Stretching zero-point energy of bromochlorodifluoromethane

Consider the 4 bonds of bromochlorodifluoromethane (SMILES FC(F)(Cl)Br), leaving out all other motion: 1 is C–Br (1.960 Å, a = 1.59 Å⁻¹); 2 and 3 are C–F (1.328 Å, a = 2.17 Å⁻¹); 4 is C–Cl (1.777 Å, a = 1.73 Å⁻¹). With Δrᵢ a bond's extension and aᵢ its Morse parameter, let xᵢ = aᵢΔrᵢ ∈ ℝ, pᵢ = −i∂/∂xᵢ and yᵢ = 1 − exp(−xᵢ). Wilson's kinetic matrix and B3LYP/def2-SVP force constants, rounded and without couplings under 0.4%, give symmetric matrices g and f. In cm⁻¹, H = p·gp + y·fy, with

p·gp = 4.092p₁² + 10.79(p₂² + p₃²) + 5.647p₄² − 3.145(p₁p₂ + p₁p₃) − 2.841p₁p₄ − 4.165p₂p₃ − 3.52(p₂p₄ + p₃p₄),
y·fy = 25090y₁² + 34400(y₂² + y₃²) + 27070y₄² + 7343(y₁y₂ + y₁y₃) + 6432y₁y₄ + 8853y₂y₃ + 8064(y₂y₄ + y₃y₄).

Bound its lowest eigenvalue E. All claims are about this model, not about experiment.

Bounds, including any figure marked "at least", are rounded outwards (lower ones down, upper ones up); within lower bounds, ε and d·η/2 are rounded up, and the bonds' energies down, while the full N is shrunk slightly. The percentages below come from the printed numbers.

Uncoupled, each bond would be a Morse oscillator with energy √(gᵢᵢfᵢᵢ) − gᵢᵢ/4, in all 319.396 + 2·606.545 + 389.567 = 1922.053. Since |2gᵢⱼpᵢpⱼ| ≤ ε(gᵢᵢpᵢ² + gⱼⱼpⱼ²) for ε = |gᵢⱼ|/√(gᵢᵢgⱼⱼ), and likewise for f, paying for the cross terms leaves the shares (0.23, 0.343, 0.343, 0.252) of the gᵢᵢ and (0.626, 0.613, 0.613, 0.61) of the fᵢᵢ. So E ≥ 121.34 + 2·278.43 + 152.93 = 831.13, and with one quantum in bond 1 the next level is at least 1072.41.

Completing a square with any vector field F(x) gives p·gp ≥ div F − F·g⁻¹F. Take F = N(y − η) for a matrix N with diagonal d, so that div F = Σdᵢ(1 − yᵢ), and put η = f⁻¹d/2. What remains is a quadratic form, and

E ≥ tr N − d·η/2 whenever f − Nᵀg⁻¹N ⪰ 0.

For N = diag(171.7, 425.6, 425.6, 229.5) that matrix has the pivots 14000, 9790, 5970, 33.2, and E ≥ 1252.4 − 2.59. The choice N = √(gf) makes the matrix vanish. Its trace is half the sum of the harmonic frequencies 481.4, 773.8, 1140.9, 1242.3, which before their rounding is at least 1819.15. It has d = (284.84, 587.93, 587.93, 358.46) and η = (0.00314, 0.00684, 0.00684, 0.00421), whose unrounded values give d·η/2 ≤ 5.23. A rounded version that passes the test exactly is N = [284.84, −66.11, −66.11, −63.23; −16.88, 587.92, −33.23, −20.43; −16.88, −33.23, 587.92, −20.43; −50.37, −59.26, −59.26, 358.46], which gives 1813.91.

From above, take the product of exp(−bᵢ(1 − mᵢ)xᵢ + bᵢyᵢ), with b = (78.3, 56.46, 56.46, 69.24) and means ⟨y⟩ = m = (0.00373, 0.00701, 0.00701, 0.00469). Its energy is 959.12 (kinetic) + 959.19 (variances) + 5.79 (m·fm). Ritz's method multiplies it by polynomials in y. Each distance below is to the best opposite bound, 1813.92 or 1814.28, relative to the anharmonic correction 5.23.

method | bound | distance | time
N diagonal | ≥ 1249.81 | 10800% | 30 ms
N full (16 entries) | ≥ 1813.92 | 6.9% | 8 ms
degree 0 (1 function) | ≤ 1924.1 | 2110% | 30 ms
degree 2 (15 functions) | ≤ 1830.6 | 319% | 30 ms
degree 4 (70 functions) | ≤ 1817.2 | 63% | 30 ms
degree 6 (210 functions) | ≤ 1814.81 | 17% | 40 ms
degree 8 (495 functions) | ≤ 1814.38 | 8.8% | 50 ms
degree 12 (1820 functions) | ≤ 1814.29 | 7.1% | 80 ms
degree 16 (4845 functions) | ≤ 1814.28 | 6.9% | 200 ms

Temple's inequality cannot start, since 1072.41 is 742 below the trial energy. So 1813.92 ≤ E ≤ 1814.28 for bromochlorodifluoromethane, and the uncoupled value is too high by at least 100.

Forcing some entries of N to zero, and maximizing its trace again, shows what the 4 kinds of pair with the largest |NᵢⱼNⱼᵢ| are worth; the loss is the fall in the lower bound. Couplings are relative to the geometric mean of the diagonal, and the correlation of the y's is the Ritz state's.

pairs | bonds | in g | in f | correlation | loss
(1,4) | C–Br, C–Cl | −0.296 | 0.123 | −0.227 | 100
(2,4) (3,4) | C–F, C–Cl | −0.225 | 0.132 | −0.169 | 110
(1,2) (1,3) | C–Br, C–F | −0.237 | 0.125 | −0.171 | 120
(2,3) | C–F, C–F | −0.193 | 0.129 | −0.149 | 55

Gaps and ratios use the printed bounds unless stated. Intermediate decimals and uncertified values are each rounded from full precision. The final lower bound is that of the full N, kept to eight decimals. The rounded N that is printed proves less.